Which cubic operators a lower bound can do without

Example 1: SF at 1.43 Å (doublet), in 6-31+G

SF, with its nuclei 1.43 Å apart along z. We keep 13 electrons in 24 localized ROHF/6-31+G orbitals of the doublet, and freeze 12 core electrons. Filled in Hartree–Fock: 1 = s(S), 2 = px(S), 3 = σ(S–F), 4 = sp(F), 5 = py(F), 6 = px(F). Half filled: 7 = py(S). Empty: 8 = σ*(S–F). Outer (empty, and beyond the valence shells): 9–16 = s, s′, px, py, pz, px′, py′, pz′ on S; 17–24 = s, s′, px, py, pz, px′, py′, pz′ on F.

H is the Hamiltonian in these orbitals, defined by its integrals rounded to doubles, and E₀ is its lowest doublet energy, in this finite basis and not the continuum. Energies are in millihartree, measured from the Hartree–Fock energy, rounded to −496.77512 hartree. Hartree–Fock means the solution that our iterations reach, which need not be the lowest. Bounds are proved, rounding errors included, and other numbers are only computed. The bounds are rounded outwards, and the windows between them come from the printed numbers. A solve can stop short of its optimum, usually by under 0.1 millihartree, so two solves of the same program can differ slightly.

A lower bound L comes from a semidefinite program that writes H − L as a sum of squares, plus terms that vanish at this electron number and spin. The P, Q and G conditions supply the squares O†O in which O is a sum of terms a_p a_q (P), of terms a†_p a†_q (Q), or of terms a†_p a_q and a constant (G). The T2′ condition supplies (C + u)†(C + u) + (C + v)(C + v)†, whose three-body parts cancel. Here C is a sum of cubic terms a†_p a_q a_r, and u and v are sums of single annihilators. We take the state with S_z = S, and use the terms of T2′ that change S_z by ½. The dual program minimizes the energy over one- and two-electron density matrices that give the vanishing terms a zero mean and no allowed square a negative one. No real state need have these relaxed density matrices. A square's mean is a quadratic form in its coefficients, so each condition says that this form's matrix has no negative eigenvalue. To write it, we normal-order the terms with respect to Hartree–Fock, and count distinct products of spin-orbital operators as orthonormal.

An upper bound comes from a trial state, for which we try two or more choices of orbitals and starting point, suggested by a rough solve with T2′, and keep the most promising. Apart from the bound, we compute the state's second-order perturbation correction, from a random sample of its terms if there are too many to sum.

A selected-CI trial state of about 2 million determinants in natural orbitals gives E₀ ≤ −169.3, and second-order perturbation theory would lower its energy by 0.04. P, Q and G give E₀ ≥ −208.5, so the window between the bounds is 39.2 wide.

The whole T2′ matrix has rows for 24³ = 13824 index triples pqr. It gives E₀ ≥ −170.6, a window of 1.3. We now shrink it. Each round tries removing each of several sets of triples, solves again, and keeps the removal that loses least per triple. We stop after 11 rounds, or sooner if we have lost 40% of the whole matrix's gain or have fewer than four candidates.

The sets are built from these groups of orbitals. A group's change in occupation is the sum of |occupation − Hartree–Fock occupation| over its orbitals.
group | orbitals | change in occupation in the trial state
filled(S) | 1, 2 | 0.035
σ(S–F) | 3, 8 | 0.058
filled(F) | 4–6 | 0.060
py(S) | 7 | 0.006
outer(S) | 9–16 | 0.028
outer(F) | 17–24 | 0.052

Two measures of a set come from the present certificate, before any new solve. Its weight is its share of the squared coefficients of all the cubic terms. Its deletion cost is the mean that the squares would have at the relaxed density matrices, where they now vanish, if we just deleted those terms.

We consider the sets of triples with at least k indices in a union of up to k groups, for k = 1, 2 or 3. A round's candidates are those that hold between 5% and 60% of the remaining triples, counting as one any that would remove the same triples. We measure them all, or a random 50 if there are more. If there are more than eight, we try the five with the lowest ratio of deletion cost to (triples removed)^1.5, and three others at random.

Round 1, with 13824 triples. We try 8 of the 43 candidates.
set | triples | weight | deletion cost
(a) at least two indices in outer(S) | 3584 | 25% | 8.1
(b) at least two indices in σ(S–F) ∪ outer(S) | 5200 | 35% | 41.5
(c) at least two indices in filled(F) ∪ py(S) | 1024 | 17% | 75.2
(d) all three indices in outer(S) ∪ outer(F) | 4096 | 21% | 1.6
(e) all three indices in filled(S) ∪ outer(S) ∪ outer(F) | 5832 | 32% | 16.8
(f) all three indices in σ(S–F) ∪ py(S) ∪ outer(S) | 1331 | 15% | 22.6
(g) all three indices in σ(S–F) ∪ outer(S) ∪ outer(F) | 5832 | 36% | 21.3
(h) all three indices in py(S) ∪ outer(S) ∪ outer(F) | 4913 | 27% | 8.9
Losses (here and below, from the unrounded bounds), smallest first: (d) 0.27, (a) 2.6, (h) 3.3, (f) 5.9, (g) 6.1, (e) 6.2, (c) 10.3, (b) 15.7.
We remove (d), which leaves E₀ ≥ −170.9, a window of 1.6.

Round 2, with 9728 triples. We try 8 of the 43 candidates.
set | triples | weight | deletion cost
(a) at least one index in filled(S) | 3176 | 23% | 37.9
(b) at least two indices in outer(S) | 1536 | 22% | 7.1
(c) at least two indices in filled(S) ∪ outer(S) | 3152 | 31% | 33.3
(d) at least two indices in σ(S–F) ∪ py(S) | 594 | 9.5% | 43.1
(e) at least two indices in σ(S–F) ∪ outer(S) | 3152 | 31% | 37.7
(f) at least two indices in py(S) ∪ outer(S) | 2326 | 26% | 24.5
(g) all three indices in filled(S) ∪ filled(F) ∪ outer(F) | 1685 | 35% | 56.9
(h) all three indices in filled(S) ∪ outer(S) ∪ outer(F) | 1736 | 14% | 12.6
Losses, smallest first: (b) 2.7, (h) 5.9, (f) 9.8, (d) 13.2, (c) 13.9, (g) 14.5, (e) 16.3, (a) 19.3.
We remove (b), which leaves E₀ ≥ −173.6, a window of 4.3.

Round 3, with 8192 triples. We try 8 of the 39 candidates.
set | triples | weight | deletion cost
(a) at least one index in filled(S) | 2792 | 34% | 29.1
(b) at least one index in σ(S–F) | 2792 | 31% | 51.5
(c) at least one index in outer(S) | 4608 | 28% | 21.5
(d) at least two indices in filled(S) ∪ outer(F) | 3152 | 53% | 47.4
(e) at least two indices in filled(F) ∪ py(S) | 1024 | 23% | 73.6
(f) at least two indices in outer(S) ∪ outer(F) | 4608 | 55% | 27.5
(g) all three indices in σ(S–F) ∪ filled(F) ∪ outer(F) | 1685 | 45% | 86.2
(h) all three indices in σ(S–F) ∪ outer(S) ∪ outer(F) | 1352 | 16% | 15.5
Losses, smallest first: (h) 5.8, (f) 7.6, (e) 13.2, (c) 16.3, (d) 16.3, (g) 19.0, (a) 19.1, (b) 26.1.
We remove (f), which leaves E₀ ≥ −181.2, a window of 11.9.

Round 4, with 3584 triples. We try 8 of the 42 candidates.
set | triples | weight | deletion cost
(a) at least one index in filled(S) | 1640 | 37% | 33.4
(b) at least one index in σ(S–F) | 1640 | 49% | 41.7
(c) at least one index in outer(S) | 1536 | 20% | 18.6
(d) at least two indices in filled(S) ∪ filled(F) | 1550 | 54% | 67.1
(e) all three indices in filled(F) ∪ outer(S) | 243 | 4.1% | 2.6
(f) all three indices in filled(S) ∪ σ(S–F) ∪ outer(S) | 448 | 23% | 24.1
(g) all three indices in σ(S–F) ∪ filled(F) ∪ outer(S) | 725 | 19% | 16.2
(h) all three indices in σ(S–F) ∪ py(S) ∪ outer(S) | 243 | 6.0% | 14.2
Losses, smallest first: (e) 2.2, (h) 6.9, (g) 9.1, (f) 11.0, (c) 12.6, (a) 18.7, (b) 22.3, (d) 22.9.
We remove (c), which leaves E₀ ≥ −193.8, a window of 24.5.

Of the 37.9 that the whole matrix gains over P, Q and G, 70% of the triples keep 99%, 59% of the triples keep 92% and 15% of the triples keep 39%.

Example 2: MnF₃ (quintet), in the valence orbitals of 6-31G

The definitions and methods carry over from above, with every symbol now referring to this example.

MnF₃, trigonal planar at the metal. Its nuclei are fixed at these points, in Å:
Mn 0 0 0
F2 0 0 1.81
F3 1.568 0 −0.905
F4 −1.568 0 −0.905
We keep 28 electrons in 18 localized ROHF/6-31G valence orbitals of the quintet, freeze 24 core electrons and leave out everything beyond the span of the intrinsic atomic orbitals (built on a minimal ANO-RCC basis, with no 4p shell on Mn). Filled in Hartree–Fock: 1 = σ(Mn–F2), 2 = s(F2), 3 = py(F2), 4 = px(F2), 5 = s(F3), 6 = p(F3), 7 = py(F3), 8 = p′(F3), 9 = s(F4), 10 = p(F4), 11 = py(F4), 12 = p′(F4). Half filled: 13 = dyz(Mn), 14 = dxy(Mn), 15 = d(Mn), 16 = dxz(Mn). Empty: 17 = d′(Mn), 18 = s(Mn).

H is the Hamiltonian in these orbitals, defined by its integrals rounded to doubles, and E₀ is its lowest quintet energy, in this finite basis and not the continuum. Energies are in millihartree, measured from the Hartree–Fock energy, rounded to −1448.00588 hartree.

A selected-CI trial state of about 67,000 determinants in natural orbitals gives E₀ ≤ −32.81, and second-order perturbation theory would lower its energy by less than 0.01. P, Q and G give E₀ ≥ −38.52, so the window between the bounds is 5.71 wide.

The whole T2′ matrix has rows for 18³ = 5832 index triples pqr. It gives E₀ ≥ −33.01, a window of 0.20. We now shrink it. Where two tries are the same up to symmetry, we may solve just one.

The sets are built from these groups of orbitals.
group | orbitals | change in occupation in the trial state
σ(Mn–F2) | 1 | 0.024
filled(F2) | 2–4 | 0.010
filled(F3) | 5–8 | 0.022
filled(F4) | 9–12 | 0.022
half-filled(Mn) | 13–16 | 0.013
empty(Mn) | 17, 18 | 0.066

We consider the sets of triples with at least k indices in a union of up to k groups, for k = 1, 2 or 3.

Round 1, with 5832 triples. We try 8 of the 50 candidates.
set | triples | weight | deletion cost
(a) at least one index in filled(F2) | 2457 | 24% | 4.2
(b) at least one index in filled(F3) | 3088 | 31% | 6.5
(c) at least one index in filled(F4) | 3088 | 31% | 6.5
(d) at least two indices in σ(Mn–F2) ∪ half-filled(Mn) | 1100 | 33% | 6.7
(e) at least two indices in filled(F2) ∪ filled(F4) | 1960 | 32% | 4.3
(f) all three indices in σ(Mn–F2) ∪ filled(F2) ∪ filled(F4) | 512 | 10% | 0.96
(g) all three indices in σ(Mn–F2) ∪ filled(F3) ∪ filled(F4) | 729 | 11% | 1.0
(h) all three indices in filled(F2) ∪ filled(F3) ∪ filled(F4) | 1331 | 12% | 0.95
Losses (here and below, from the unrounded bounds), smallest first: (f) 0.05, (g) 0.07, (h) 0.08, (e) 0.51, (a) 1.3, (d) 1.5, (b) 2.5, (c) 2.5.
We remove (h), which leaves E₀ ≥ −33.10, a window of 0.29.

Round 2, with 4501 triples. We try 8 of the 41 candidates.
set | triples | weight | deletion cost
(a) at least one index in σ(Mn–F2) | 919 | 15% | 7.0
(b) at least one index in filled(F2) | 1638 | 23% | 3.7
(c) at least one index in filled(F3) | 2100 | 27% | 6.1
(d) at least one index in filled(F4) | 2100 | 27% | 6.1
(e) at least two indices in σ(Mn–F2) ∪ filled(F4) | 700 | 19% | 4.8
(f) at least two indices in filled(F3) ∪ half-filled(Mn) | 2032 | 49% | 7.8
(g) at least two indices in filled(F4) ∪ half-filled(Mn) | 2032 | 49% | 7.8
(h) all three indices in σ(Mn–F2) ∪ filled(F4) ∪ half-filled(Mn) | 665 | 13% | 2.8
Losses, smallest first: (h) 0.41, (e) 0.58, (b) 1.3, (a) 1.7, (c) 2.5, (d) 2.5, (f) 3.2, (g) 3.2.
We remove (h), which leaves E₀ ≥ −33.51, a window of 0.70.

Round 3, with 3836 triples. We try 8 of the 39 candidates.
set | triples | weight | deletion cost
(a) at least one index in σ(Mn–F2) | 702 | 15% | 6.9
(b) at least one index in filled(F2) | 1638 | 34% | 4.4
(c) at least one index in filled(F3) | 2100 | 36% | 6.1
(d) at least one index in filled(F4) | 1560 | 27% | 5.3
(e) at least two indices in filled(F3) ∪ half-filled(Mn) | 1728 | 46% | 7.1
(f) at least two indices in filled(F3) ∪ empty(Mn) | 1112 | 30% | 11.3
(g) all three indices in filled(F3) ∪ filled(F4) ∪ half-filled(Mn) | 768 | 14% | 2.2
(h) all three indices in filled(F4) ∪ half-filled(Mn) ∪ empty(Mn) | 488 | 32% | 7.3
Losses, smallest first: (g) 0.43, (b) 1.6, (a) 1.8, (h) 2.2, (d) 2.3, (c) 2.7, (e) 3.2, (f) 3.6.
We remove (g), which leaves E₀ ≥ −33.94, a window of 1.13.

Round 4, with 3068 triples. We try 8 of the 41 candidates.
set | triples | weight | deletion cost
(a) at least two indices in filled(F2) | 189 | 11% | 1.3
(b) at least one index in filled(F2) | 1638 | 49% | 5.3
(c) at least one index in filled(F3) | 1332 | 28% | 5.1
(d) at least one index in filled(F4) | 1176 | 26% | 5.1
(e) at least one index in half-filled(Mn) | 1716 | 50% | 9.2
(f) all three indices in σ(Mn–F2) ∪ filled(F2) ∪ empty(Mn) | 188 | 17% | 6.9
(g) all three indices in σ(Mn–F2) ∪ filled(F3) ∪ filled(F4) | 156 | 1.9% | 0.24
(h) all three indices in σ(Mn–F2) ∪ filled(F3) ∪ half-filled(Mn) | 156 | 2.3% | 0.38
Losses, smallest first: (g) 0.05, (h) 0.06, (a) 0.13, (f) 1.5, (b) 1.7, (d) 2.2, (c) 2.3, (e) 3.7.
We remove (g), which leaves E₀ ≥ −33.98, a window of 1.17.

Round 5, with 2912 triples. We try 8 of the 41 candidates.
set | triples | weight | deletion cost
(a) at least one index in filled(F2) | 1638 | 50% | 5.3
(b) at least one index in filled(F3) | 1176 | 26% | 5.1
(c) at least one index in filled(F4) | 1080 | 26% | 5.1
(d) at least one index in half-filled(Mn) | 1716 | 51% | 9.1
(e) at least two indices in σ(Mn–F2) ∪ filled(F3) | 327 | 12% | 3.2
(f) at least two indices in filled(F2) ∪ half-filled(Mn) | 1221 | 51% | 6.6
(g) at least two indices in filled(F4) ∪ half-filled(Mn) | 816 | 39% | 6.4
(h) all three indices in σ(Mn–F2) ∪ filled(F2) ∪ half-filled(Mn) | 360 | 16% | 2.5
Losses, smallest first: (h) 0.39, (e) 0.53, (a) 1.8, (f) 2.1, (c) 2.2, (b) 2.3, (g) 2.7, (d) 3.7.
We remove (h), which leaves E₀ ≥ −34.37, a window of 1.56.

Round 6, with 2552 triples. We try 8 of the 36 candidates.
set | triples | weight | deletion cost
(a) at least one index in filled(F2) | 1278 | 36% | 2.9
(b) at least one index in filled(F3) | 1176 | 32% | 4.3
(c) at least one index in filled(F4) | 1080 | 30% | 4.3
(d) at least two indices in filled(F2) ∪ filled(F4) | 654 | 28% | 2.2
(e) at least two indices in filled(F2) ∪ empty(Mn) | 722 | 31% | 8.4
(f) all three indices in filled(F2) ∪ filled(F3) ∪ half-filled(Mn) | 288 | 6.2% | 0.31
(g) all three indices in filled(F2) ∪ filled(F4) ∪ half-filled(Mn) | 288 | 5.9% | 0.33
(h) all three indices in filled(F2) ∪ filled(F4) ∪ empty(Mn) | 386 | 27% | 5.0
Losses, smallest first: (f) 0.08, (g) 0.10, (d) 0.55, (a) 1.4, (h) 1.7, (b) 2.2, (c) 2.2, (e) 2.9.
We remove (f), which leaves E₀ ≥ −34.45, a window of 1.64.

Round 7, with 2264 triples. We try 8 of the 35 candidates.
set | triples | weight | deletion cost
(a) at least one index in filled(F2) | 990 | 30% | 2.8
(b) at least one index in filled(F3) | 888 | 27% | 4.2
(c) at least one index in filled(F4) | 1080 | 31% | 4.3
(d) at least two indices in σ(Mn–F2) ∪ filled(F3) | 318 | 16% | 2.8
(e) at least two indices in σ(Mn–F2) ∪ empty(Mn) | 386 | 19% | 9.1
(f) at least two indices in filled(F2) ∪ filled(F4) | 654 | 30% | 2.3
(g) all three indices in filled(F2) ∪ filled(F4) ∪ half-filled(Mn) | 288 | 5.9% | 0.39
(h) all three indices in filled(F3) ∪ half-filled(Mn) ∪ empty(Mn) | 488 | 44% | 7.1
Losses, smallest first: (g) 0.12, (f) 0.55, (d) 0.57, (a) 1.3, (b) 2.1, (c) 2.2, (e) 3.1, (h) 3.2.
We remove (g), which leaves E₀ ≥ −34.57, a window of 1.76.

Round 8, with 1976 triples. We try 8 of the 34 candidates.
set | triples | weight | deletion cost
(a) at least one index in filled(F2) | 702 | 25% | 2.6
(b) at least one index in filled(F3) | 888 | 29% | 4.2
(c) at least one index in filled(F4) | 792 | 26% | 4.2
(d) at least one index in half-filled(Mn) | 816 | 36% | 6.4
(e) at least two indices in filled(F2) ∪ filled(F4) | 366 | 25% | 2.0
(f) at least two indices in filled(F2) ∪ empty(Mn) | 722 | 35% | 8.1
(g) at least two indices in filled(F4) ∪ half-filled(Mn) | 384 | 36% | 4.8
(h) all three indices in σ(Mn–F2) ∪ filled(F4) ∪ empty(Mn) | 218 | 22% | 6.7
Losses, smallest first: (e) 0.43, (a) 1.2, (h) 2.0, (b) 2.1, (c) 2.1, (g) 2.4, (f) 3.0, (d) 3.1.
We remove (e), which leaves E₀ ≥ −35.00, a window of 2.19.

Round 9, with 1610 triples. We try 8 of the 34 candidates.
set | triples | weight | deletion cost
(a) at least one index in filled(F2) | 432 | 12% | 1.9
(b) at least one index in filled(F3) | 888 | 34% | 3.7
(c) at least two indices in σ(Mn–F2) ∪ empty(Mn) | 386 | 24% | 9.3
(d) at least two indices in filled(F2) ∪ filled(F3) | 312 | 18% | 1.1
(e) at least two indices in filled(F3) ∪ filled(F4) | 288 | 17% | 1.0
(f) all three indices in half-filled(Mn) ∪ empty(Mn) | 152 | 49% | 6.3
(g) all three indices in σ(Mn–F2) ∪ filled(F3) ∪ half-filled(Mn) | 96 | 2.5% | 0.22
(h) all three indices in σ(Mn–F2) ∪ filled(F4) ∪ empty(Mn) | 122 | 15% | 6.4
Losses, smallest first: (g) 0.08, (d) 0.33, (e) 0.34, (a) 1.0, (h) 1.8, (b) 2.0, (f) 2.3, (c) 3.1.
We remove (g), which leaves E₀ ≥ −35.09, a window of 2.28.

Round 10, with 1514 triples. We try 8 of the 33 candidates.
set | triples | weight | deletion cost
(a) at least one index in filled(F2) | 432 | 12% | 1.8
(b) at least one index in filled(F3) | 792 | 32% | 3.7
(c) at least one index in filled(F4) | 480 | 14% | 3.0
(d) at least two indices in filled(F2) ∪ filled(F3) | 312 | 18% | 1.1
(e) at least two indices in filled(F3) ∪ filled(F4) | 288 | 18% | 1.0
(f) at least two indices in filled(F4) ∪ half-filled(Mn) | 288 | 45% | 4.6
(g) at least two indices in filled(F4) ∪ empty(Mn) | 632 | 28% | 9.3
(h) all three indices in filled(F3) ∪ half-filled(Mn) ∪ empty(Mn) | 488 | 67% | 8.2
Losses, smallest first: (d) 0.32, (e) 0.33, (a) 1.0, (c) 1.7, (b) 1.9, (f) 2.3, (g) 3.1, (h) 3.1.
We remove (d), which leaves E₀ ≥ −35.41, a window of 2.60.

Of the 5.51 that the whole matrix gains over P, Q and G, 77% of the triples keep 98%, 66% of the triples keep 91% and 21% of the triples keep 56%.

Example 3: Cl···F···H with F 2.28 Å from Cl and 1.11 Å from H (doublet), in 6-31G

The definitions and methods carry over from above, with every symbol now referring to this example.

The reacting complex Cl···F···H, with F 2.28 Å from Cl and 1.11 Å from H, in a straight line. Its nuclei are fixed at these points, in Å:
F 0 0 1.394
Cl 0 0 −0.886
H 0 0 2.504
We keep 15 electrons in 18 localized ROHF/6-31G orbitals of the doublet, and freeze 12 core electrons. Filled in Hartree–Fock: 1 = s(F), 2 = px(F), 3 = py(F), 4 = σ(F–H), 5 = s(Cl), 6 = px(Cl), 7 = py(Cl). Half filled: 8 = pz(Cl). Empty: 9 = σ*(F–H). Outer (empty, and beyond the valence shells): 10–13 = s, px, py, pz on F; 14–17 = s, px, py, pz on Cl; 18 = s on H.

H is the Hamiltonian in these orbitals, defined by its integrals rounded to doubles, and E₀ is its lowest doublet energy, in this finite basis and not the continuum. Energies are in millihartree, measured from the Hartree–Fock energy, rounded to −559.39131 hartree.

A selected-CI trial state of about 500,000 determinants in localized orbitals gives E₀ ≤ −174.7, and second-order perturbation theory would lower its energy by 0.03. P, Q and G give E₀ ≥ −199.6, so the window between the bounds is 24.9 wide.

The whole T2′ matrix has rows for 18³ = 5832 index triples pqr. It gives E₀ ≥ −175.3, a window of 0.6. We now shrink it.

The sets are built from these groups of orbitals.
group | orbitals | change in occupation in the trial state
filled(F) | 1–3 | 0.044
σ(F–H) | 4, 9 | 0.085
filled(Cl) | 5–7 | 0.030
pz(Cl) | 8 | 0.003
outer(F) | 10–13 | 0.044
outer(Cl) | 14–17 | 0.033
outer(H) | 18 | 0.001

We consider the sets of triples with at least k indices in a union of up to k groups, for k = 1, 2 or 3.

Round 1, with 5832 triples. We try 8 of the 62 candidates.
set | triples | weight | deletion cost
(a) at least one index in σ(F–H) | 1736 | 30% | 55.7
(b) at least one index in filled(Cl) | 2457 | 30% | 32.2
(c) at least one index in outer(Cl) | 3088 | 28% | 34.8
(d) all three indices in filled(F) ∪ outer(F) | 343 | 15% | 50.7
(e) all three indices in σ(F–H) ∪ filled(Cl) ∪ outer(Cl) | 729 | 20% | 39.4
(f) all three indices in filled(Cl) ∪ outer(F) ∪ outer(H) | 512 | 8.7% | 2.3
(g) all three indices in pz(Cl) ∪ outer(F) ∪ outer(Cl) | 729 | 16% | 5.0
(h) all three indices in outer(F) ∪ outer(Cl) ∪ outer(H) | 729 | 5.6% | 1.3
Losses (here and below, from the unrounded bounds), smallest first: (h) 0.13, (f) 0.24, (g) 0.66, (e) 6.0, (d) 7.1, (b) 8.6, (c) 9.9, (a) 13.0.
We remove (h), which leaves E₀ ≥ −175.5, a window of 0.8.

Round 2, with 5103 triples. We try 8 of the 57 candidates.
set | triples | weight | deletion cost
(a) at least one index in filled(Cl) | 2457 | 32% | 30.2
(b) at least one index in pz(Cl) | 919 | 27% | 10.6
(c) at least one index in outer(H) | 702 | 8.6% | 1.5
(d) at least two indices in filled(F) ∪ pz(Cl) | 736 | 19% | 48.4
(e) at least two indices in filled(F) ∪ outer(Cl) | 1656 | 39% | 60.3
(f) at least two indices in σ(F–H) ∪ pz(Cl) | 432 | 14% | 38.6
(g) all three indices in filled(Cl) ∪ outer(F) | 279 | 5.6% | 1.8
(h) all three indices in filled(Cl) ∪ outer(F) ∪ outer(H) | 387 | 5.8% | 1.8
Losses, smallest first: (h) 0.25, (g) 0.25, (c) 1.0, (d) 5.4, (e) 6.5, (b) 7.3, (f) 8.0, (a) 9.1.
We remove (h), which leaves E₀ ≥ −175.7, a window of 1.0.

Round 3, with 4716 triples. We try 8 of the 54 candidates.
set | triples | weight | deletion cost
(a) at least one index in filled(Cl) | 2070 | 29% | 29.7
(b) at least one index in pz(Cl) | 919 | 26% | 10.3
(c) at least one index in outer(Cl) | 2484 | 32% | 31.0
(d) at least one index in outer(H) | 594 | 6.5% | 1.4
(e) at least two indices in filled(F) ∪ pz(Cl) | 736 | 17% | 47.1
(f) at least two indices in filled(Cl) ∪ outer(H) | 468 | 19% | 18.0
(g) at least two indices in outer(F) ∪ outer(Cl) | 1584 | 50% | 29.8
(h) all three indices in σ(F–H) ∪ outer(F) ∪ outer(Cl) | 488 | 12% | 25.2
Losses, smallest first: (d) 1.1, (f) 1.7, (h) 3.4, (g) 3.7, (e) 5.6, (b) 8.1, (a) 8.8, (c) 10.1.
We remove (d), which leaves E₀ ≥ −176.8, a window of 2.1.

Round 4, with 4122 triples. We try 8 of the 46 candidates.
set | triples | weight | deletion cost
(a) at least one index in σ(F–H) | 1538 | 59% | 35.0
(b) at least two indices in filled(Cl) | 270 | 18% | 31.6
(c) at least one index in filled(Cl) | 1890 | 24% | 42.4
(d) at least one index in pz(Cl) | 817 | 15% | 12.8
(e) at least one index in outer(Cl) | 2268 | 28% | 42.4
(f) at least two indices in filled(F) ∪ outer(F) | 1413 | 43% | 64.9
(g) at least two indices in σ(F–H) ∪ filled(Cl) | 890 | 25% | 54.8
(h) at least two indices in filled(Cl) ∪ outer(Cl) | 1422 | 44% | 27.6
Losses, smallest first: (b) 2.1, (h) 8.3, (d) 8.5, (g) 8.7, (c) 9.5, (e) 10.4, (a) 13.1, (f) 13.5.
We remove (e), which leaves E₀ ≥ −187.1, a window of 12.4.

Of the 24.3 that the whole matrix gains over P, Q and G, 81% of the triples keep 98%, 71% of the triples keep 94% and 32% of the triples keep 51%.